A ring of 23 squares around 1/10 of a flux quantum

· A B C D · ·
E F G ○ H · ·
I J ○ ○ K · ·
L M ○ N O P ·
Q R S T U V W

A flux f = 1/10 threads the hole ○, and the lettered unit squares are field-free, with Neumann walls. Bound the lowest eigenvalue λ₁ of the continuum magnetic Laplacian.

Bounds, including those on the difference between two levels, are rounded outwards (lower ones down, upper ones up). Gaps and that difference come from the printed bounds.

For an upper bound, let ψ have constant modulus, and let its phase change only across the strips from the hole to the outside: C, H, K and S of length 1; BG, IJ, LM and NT of length 2; EFG and NOP of length 3. They cross at right angles in G and N, and add like resistors, to Σ1/length = 20/3, so λ₁ ≤ (π/5)²/(23×20/3) ≤ 0.00258.

From below, split ψ into its means on the squares and a remainder, which costs at least π². That gives 1/λ₁ ≤ 1/a + 1/π², where a is the lowest level of the squares' graph Laplacian, with the phase π/5 on RS. Less 0.00158, that matrix has these Gaussian pivots:

square | neighbours | diagonal | pivot
A | B F | 1.99842 | 1.998
B | A C G | 2.99842 | 2.498
C | B D | 1.99842 | 1.598
D | C H | 1.99842 | 1.373
E | F I | 1.99842 | 1.998
F | A E G J | 3.99842 | 2.861
G | B F | 1.99842 | 0.885
H | D K | 1.99842 | 1.211
I | E J L | 2.99842 | 2.350
J | F I M | 2.99842 | 1.694
K | H O | 1.99842 | 1.157
L | I M Q | 2.99842 | 2.389
M | J L R | 2.99842 | 1.659
N | O T | 1.99842 | 1.998
O | K N P U | 3.99842 | 2.624
P | O V | 1.99842 | 1.617
Q | L R | 1.99842 | 1.391
R | M Q S | 2.99842 | 1.106
S | R T | 1.99842 | 1.094
T | N S U | 2.99842 | 1.423
U | O T V | 2.99842 | 1.368
V | P U W | 2.99842 | 1.002
W | V | 0.99842 | 0.00016

All 23 are positive, so a > 0.00158 and λ₁ ≥ 0.00157. On Crouzeix–Raviart triangles of diameter h:

h | edges | Liu's bound | linear Ritz | gap/Ritz | time
1 | 155 | 0.00173 | 0.00212 | 18% | 10 ms
1/2 | 586 | 0.00182 | 0.00198 | 8.1% | 30 ms
1/4 | 2276 | 0.001863 | 0.001924 | 3.2% | 50 ms
1/8 | 8968 | 0.001880 | 0.001905 | 1.3% | 0.2 s

Given Liu's bound on a higher level, Lehmann–Goerisch with quartic elements encloses two.

f | graph bound | given | λ₁ | λ₂ | strips' bound
1/10 | 0.00157 | λ₃ ≥ 0.278 | 0.001891 to 0.001893 | 0.1207 to 0.1208 | 3π²/11500 ≤ 0.00258
1/5 | 0.00629 | λ₃ ≥ 0.293 | 0.007514 to 0.007515 | 0.1053 to 0.1054 | 3π²/2875 ≤ 0.0103
3/10 | 0.0138 | λ₃ ≥ 0.309 | 0.01666 to 0.01667 | 0.08611 to 0.08613 | 27π²/11500 ≤ 0.0232
2/5 | 0.0239 | λ₃ ≥ 0.322 | 0.02873 to 0.02874 | 0.06697 to 0.06698 | 12π²/2875 ≤ 0.0412
9/20 | 0.0290 | λ₃ ≥ 0.326 | 0.03498 to 0.03499 | 0.05884 to 0.05885 | 243π²/46000 ≤ 0.0522
1/2 | 0.0316 | λ₃ ≥ 0.327 | 0.03843 to 0.03844 | 0.05476 to 0.05477 | 3π²/460 ≤ 0.0644

At f = 1/2 they avoid crossing by 0.0163 to 0.0164, and the lower quartic state has these probabilities, in percent and uncertified:

  · 3.8 2.6 0.9 0.1   ·   ·
5.5 4.7 3.5   ○ 0.3   ·   ·
6.1 5.8   ○   ○ 1.8   ·   ·
6.7 6.5   ○ 4.5 3.8 4.2   ·
7.0 6.7 6.0 5.1 4.7 4.7 5.0